A rational local energy for a three-term power-law potential in three dimensions

A particle in three dimensions has H = −∇² + V with V = r³/2 − r²/2 − 6/r (ħ²/2m = 1). E₀ is its lowest energy. Bound E₀ by Barta's inequality, with a polynomial factor in the positive function, and by a trial state.

Bounds are rounded outwards (lower ones down, upper ones up). Gaps and percentages come from the rounded numbers as printed.

The ground state has no node, so work among radial states. Here ∇²ψ = ψ″ + 2ψ′/r, with weight r².

If ψ > 0 and U = Hψ/ψ, the energy of any gψ is ∫ψ²(g′² + Ug²) with the same weight, so E₀ ≥ inf U.

Take ψ = φ = e^(−3r). Then
  ψ′/φ = −3
  ∇²ψ/φ = 9 − 6/r
  U = r³/2 − r²/2 − 9
  U + 245/27 = r³/2 − r²/2 + 2/27 = (r − 2/3)²(r/2 + 1/6) ≥ 0
so E₀ ≥ −245/27 > −9.0741.

Take ψ = (1 + 49r/100 + 31r²/200)φ with φ = e^(−7r/2). Then
  ψ′/φ = −217r²/400 − 281r/200 − 301/100
  ∇²ψ/φ = 1519r²/800 + 1099r/400 + 158/25 − 301/(50r)
  U = (31r⁵/400 + 67r⁴/400 + 51r³/200 − 1919r²/800 − 1471r/400 − 463/50 + 1/(50r))/(1 + 49r/100 + 31r²/200)
  r(31r² + 98r + 200)(U + 10753/1188) = 31r⁶/2 + 67r⁵/2 + 51r⁴ − 59150r³/297 + 45005r²/297 − 12394r/297 + 4 = (r − 2/3)²[(r − 1/4)²(31r²/2 + 743r/12 + 144) + 223r²/96 + 19r/2112] + 6r/11 ≥ 0
so E₀ ≥ −10753/1188 > −9.0514.

Upper bound. The mean energy of any trial state is at least E₀. The state ψ = e^(−ar) has ⟨rⁿ⁺¹⟩/⟨rⁿ⟩ = (n + 3)/(2a), and kinetic energy a². So ⟨H⟩ = a² + 15/(4a³) − 3/(2a²) − 6a, which has a minimum near a = 3.01, and a = 3 gives E₀ ≤ 9 + 5/36 − 1/6 − 18 = −325/36 < −9.0277.

So −9.0514 ≤ E₀ ≤ −9.0277, a gap of 0.26% of the kinetic energy (9.07). Numerically (uncertified) E₀ ≈ −9.02930. On the same scale the lower bounds −9.0741 and −9.0514 miss it by 0.49% and 0.24%, and the upper by 0.018%.